Periodic minorants for the fluxonium potential 0.125φ² − 16 cos φ + 8 cos 2φ

A Josephson junction shunted by an inductor, at zero flux, has H = 4n² + V in units of its charging energy, with V = 0.125φ² − 16 cos φ + 8 cos 2φ. Here n = −i d/dφ, and φ runs over the whole line. Bound the two lowest levels, E₀ and E₁.

Bounds, including those on π² and E₁ − E₀, are rounded outwards (lower ones down, upper ones up). Gaps come from the printed numbers.

Replacing the cosines by −24 leaves an oscillator of frequency √2, so E₀ ≥ −23.30 and E₁ ≥ −21.88. To do better, take a whole number M, put z = cos(φ/M), and keep the first J of the positive terms in φ² = M²[2(1 − z) + (1/3)(1 − z)² + (4/45)(1 − z)³ + …], for |φ| ≤ πM. Neumann cuts at ±πM only lower the levels, so in each parity the lesser of the inner level and the least V outside is a lower bound. With M = 5, V > 6.625 outside, as π² > 9.8, and J = 1 gives V ≥ 4096z¹⁰ − 10240z⁸ + 8960z⁶ − 256z⁵ − 3200z⁴ + 320z³ + 400z² − 86.25z − 1.75 inside. The inner problem's lowest even and odd states ψ have the sign of a factor G, so μₜ = ∫zᵗGψ dφ are moments of a positive measure (Handy and Bessis). Write (H − E)Gh(z) = GR, with primes for d/dz. Then ∫GRψ dφ = 0 is their recursion.
For E₀, with G = 1 and μ₀ = 1:
  R = (0.16z² − 0.16)h″ + 0.16zh′ + (4096z¹⁰ − 10240z⁸ + 8960z⁶ − 256z⁵ − 3200z⁴ + 320z³ + 400z² − 86.25z − 1.75 − E)h
  4096μₜ₊₁₀ − 10240μₜ₊₈ + 8960μₜ₊₆ − 256μₜ₊₅ − 3200μₜ₊₄ + 320μₜ₊₃ + 400μₜ₊₂ − 86.25μₜ₊₁ + [0.01(16t² − 175) − E]μₜ − 0.16t(t − 1)μₜ₋₂ = 0
  μ₁₀ = (7 + 4E + 345μ₁ − 1600μ₂ − 1280μ₃ + 12800μ₄ + 1024μ₅ − 35840μ₆ + 40960μ₈)/16384
  μ₁₁ = (159μ₁ + 100Eμ₁ + 8625μ₂ − 40000μ₃ − 32000μ₄ + 320000μ₅ + 25600μ₆ − 896000μ₇ + 1024000μ₉)/409600
At E = −10,
  h = −z⁶ − 20z⁵ + 50z⁴ − 30z³ − 2z² + 3.047
  h′ = −6z⁵ − 100z⁴ + 200z³ − 90z² − 4z
  h″ = −30z⁴ − 400z³ + 600z² − 180z − 4
  R = −4096z¹⁶ − 81920z¹⁵ + 215040z¹⁴ + 81920z¹³ − 529152z¹² + 128256z¹¹ + 489280.512z¹⁰ − 217920z⁹ − 208241.28z⁸ + 104598.25z⁷ + 45812.11z⁶ − 17977.532z⁵ − 7417.6z⁴ + 920.84z³ + 1105.02z² − 234.00375z + 25.77775
R is positive for −1 < z < 1, with minimum 0.0021 at z ≈ 0.983. As h > 0 too, the local energy E + R/h exceeds E, and E₀ > −10 (Barta).
For E₁, with G = sin(φ/10) and μ₀ = 1:
  R = (0.16z² − 0.16)h″ + (0.32z + 0.16)h′ + (4096z¹⁰ − 10240z⁸ + 8960z⁶ − 256z⁵ − 3200z⁴ + 320z³ + 400z² − 86.25z − 1.71 − E)h
  4096μₜ₊₁₀ − 10240μₜ₊₈ + 8960μₜ₊₆ − 256μₜ₊₅ − 3200μₜ₊₄ + 320μₜ₊₃ + 400μₜ₊₂ − 86.25μₜ₊₁ + [0.01(16t² + 16t − 171) − E]μₜ + 0.16tμₜ₋₁ − 0.16t(t − 1)μₜ₋₂ = 0
  μ₁₀ = (171 + 100E + 8625μ₁ − 40000μ₂ − 32000μ₃ + 320000μ₄ + 25600μ₅ − 896000μ₆ + 1024000μ₈)/409600
  μ₁₁ = (−16 + 139μ₁ + 100Eμ₁ + 8625μ₂ − 40000μ₃ − 32000μ₄ + 320000μ₅ + 25600μ₆ − 896000μ₇ + 1024000μ₉)/409600
At E = −7,
  h = z⁶ − z⁵ + 0.05z² + 0.04z + 0.009
  h′ = 6z⁵ − 5z⁴ + 0.1z + 0.04
  h″ = 30z⁴ − 20z³ + 0.1
  R = 4096z¹⁶ − 4096z¹⁵ − 10240z¹⁴ + 10240z¹³ + 9164.8z¹² − 9052.16z¹¹ − 3419.136z¹⁰ + 3110.4z⁹ + 435.84z⁸ − 140.65z⁷ + 8.66z⁶ − 123.434z⁵ − 1.6z⁴ + 17.7675z³ + 0.4625z² − 0.53585z + 0.03801
R is positive for −1 < z < 1, with minimum 8.8×10⁻⁴ at z ≈ 0.519. Also h > 0, so E₁ > −7.

The table has the best bounds found for other M and J too, each with an exactly checked h. Diagonalization guides the choice of M, E and the highest moment, and the times leave out the lower orders run first. The gap is from E₀'s lower bound to its best upper bound, which is given below, relative to E₁ − E₀ ≈ 4.56.

M | J | highest moment in either parity | E₀ ≥ | E₁ ≥ | gap | seconds
5 | 1 | 56 | −8.02853 | −4.01 | 1.4×10⁻⁴ | 5
5 | 2 | 56 | −8.0279228 | −3.58 | 2.1×10⁻⁶ | 6
6 | 1 | 64 | −8.02835 | −3.85 | 9.6×10⁻⁵ | 8
6 | 3 | 64 | −8.02791409 | −3.4819 | 1.4×10⁻⁷ | 10
7 | 4 | 80 | −8.02791359 | −3.47345 | 3.1×10⁻⁸ | 30
8 | 8 | 80 | −8.0279146 | −3.472887 | 2.5×10⁻⁷ | 38

For M = 6 and J = 3 the potential is 16384z¹² − 49152z¹⁰ + 55296z⁸ − 29184z⁶ + 7488z⁴ − 0.4z³ − 861.3z² − 13.2z + 34.9. Moments up to z¹², z¹⁶, z²⁰, z²⁴, z³², z⁴⁰, z⁴⁸, z⁵⁶ and z⁶⁴ give E₀ ≥ −11.9, −10.6, −9.2, −8.18, −8.085, −8.0306, −8.02830, −8.027939 and −8.02791409.

From above, a Gaussian of variance v, and φ times it, have the energies
  1/v + 0.125v − 16 exp(−0.5v) + 8 exp(−2v)
  3/v + 0.375v − 16(1 − v) exp(−0.5v) + 8(1 − 4v) exp(−2v)

oscillator states of each parity | v | E₀ ≤ | E₁ ≤
1 | 0.8 | −7.75 | −1.64
4 | 0.6 | −8.0255 | −3.16
12 | 0.6 | −8.02791325 | −3.18
45 | 1 | −8.02791345 | −3.472872

So the best bounds put the transition energy E₁ − E₀ in [4.5550264, 4.5550416].